Anharmonic zero-point energy of FSO

In dimensionless normal coordinates q ∈ ℝ³, without rotational and Coriolis terms, model FSO by H = Σωᵢ(pᵢ² + qᵢ²)/2 + V₃ + V₄ + 0.015Σqᵢ⁶, with pᵢ = −i∂ᵢ. In cm⁻¹, ω₁ = 1221 (O–S stretch), ω₂ = 743 (S–F stretch) and ω₃ = 392 (bend), and

V₃ = −69q₁³ + 15q₁q₂² − 22q₁q₂q₃ + 20q₁q₃² − 43q₂³ − 17q₂²q₃ − 9.6q₃³,
V₄ = 4.7q₁⁴ − 0.84q₁²q₂² − 6.3q₁²q₃² + 3.7q₂⁴ − 0.92q₂²q₃² + 0.56q₃⁴.

These are the leading terms, rounded, of a fit to B3LYP/def2-TZVPP gradients, and the sextic wall is added by hand. Bound the lowest eigenvalue E. All claims are about this model, not about experiment.

Bounds, including any figure marked "at least", are rounded outwards (lower ones down, upper ones up), and the threshold for t is rounded up. Widths and percentages come from the printed numbers.

The wall is needed. Without it, the potential along q = t(1, 0, 1) is 806.5t² − 58.6t³ − 1.04t⁴, negative beyond t = 11.5, so a wave packet moved out there has arbitrarily low energy.

The harmonic ground state has energy 1178, plus ¾(4.7 + 3.7 + 0.56) + ¼(−0.84 − 6.3 − 0.92) = 4.705 from V₄ and 0.084375 from the wall. So E ≤ 1182.789375. At second order, V₃'s mean slopes lower this by 86²/2442 + 64.5²/1486 + 22.9²/784 = 6.497, and its three-quantum states by 1.791 (0.975 from q₁³). The result, 1174.501, is no bound.

For polynomials Wᵢ(q), ‖(∂ᵢ + Wᵢ)ψ‖² ≥ 0 says that pᵢ² ≥ ∂ᵢWᵢ − Wᵢ². So E ≥ L if the potential plus Σωᵢ(∂ᵢWᵢ − Wᵢ²)/2 − L is a sum of squares. A semidefinite program finds W and a Gram matrix of size 20, which are then made exact and checked. The slack is the distance from L to the best upper bound, 1174.624, relative to the 8.17 by which the harmonic state lies above that.

terms in Wᵢ | coefficients | L | slack | time
linear | 12 | 859.1 | 3860% | 100 ms
linear, and qᵢ², qᵢ³ | 18 | 1143.0 | 387% | 100 ms
any quadratic (without qᵢ³) | 30 | 1137.8 | 451% | 100 ms
cubic in qᵢ and one other mode | 48 | 1166.5 | 99% | 100 ms
any cubic | 60 | 1174.18 | 5.4% | 200 ms

Ritz's method gives E ≤ 1176.37 with up to 2 quanta (10 states), 1174.630 with up to 4 quanta (35 states), 1174.625 with up to 6 quanta (84 states) and 1174.624 with up to 14 quanta (680 states).

The last certificate's largest terms are

W₁ ≈ 0.999q₁ − 0.056q₁² − 0.05 + 0.009q₃² − 0.009q₂q₃
W₂ ≈ 1.001q₂ − 0.058 − 0.057q₂² − 0.013q₂q₃ − 0.01q₁q₃
W₃ ≈ 0.999q₃ − 0.038 − 0.024q₃² + 0.021q₁q₃ − 0.019q₂²

To first order, −69q₁³ calls for 3·(−69)/3663 = −0.057 as the coefficient of q₁² in W₁; the optimum has −0.056. The dual program is a relaxation: it minimizes the energy over moments of q that obey just these inequalities. The next table gives the fall in L when one Wᵢ alone is kept linear, and uncertified moments for linear W / cubic W / the best Ritz state.

mode | loss | ⟨q⟩ | ⟨q²⟩ | ⟨q⁴⟩
1 (1221) | 130 | 0.033 / 0.071 / 0.070 | 0.721 / 0.510 / 0.510 | 51.45 / 0.65 / 0.79
2 (743) | 63 | 0.047 / 0.086 / 0.086 | 0.686 / 0.512 / 0.511 | 21.51 / 0.65 / 0.80
3 (392) | 14 | 0.036 / 0.060 / 0.060 | 0.753 / 0.508 / 0.507 | 50.61 / 0.77 / 0.78

Of the first row's slack, the second row (one-mode terms) removes 90%, and the fourth (those and pairs of modes) 97%. For this model of FSO, 1174.18 ≤ E ≤ 1174.624, a width of 0.038% of E. The harmonic value 1178 is too high by at least 3.3, and the second-order one is not excluded. With the wall raised from 0.015, the same methods give [1174.50, 1174.81] (width 0.31) at 0.045 and [1174.95, 1175.45] (width 0.50) at 0.15.

Gaps and ratios use the printed bounds unless stated. Intermediate decimals and uncertified values are each rounded from full precision, but the second-order result uses the printed terms. The final lower bound is the row 'any cubic', and needs its whole certificate, not just the terms printed.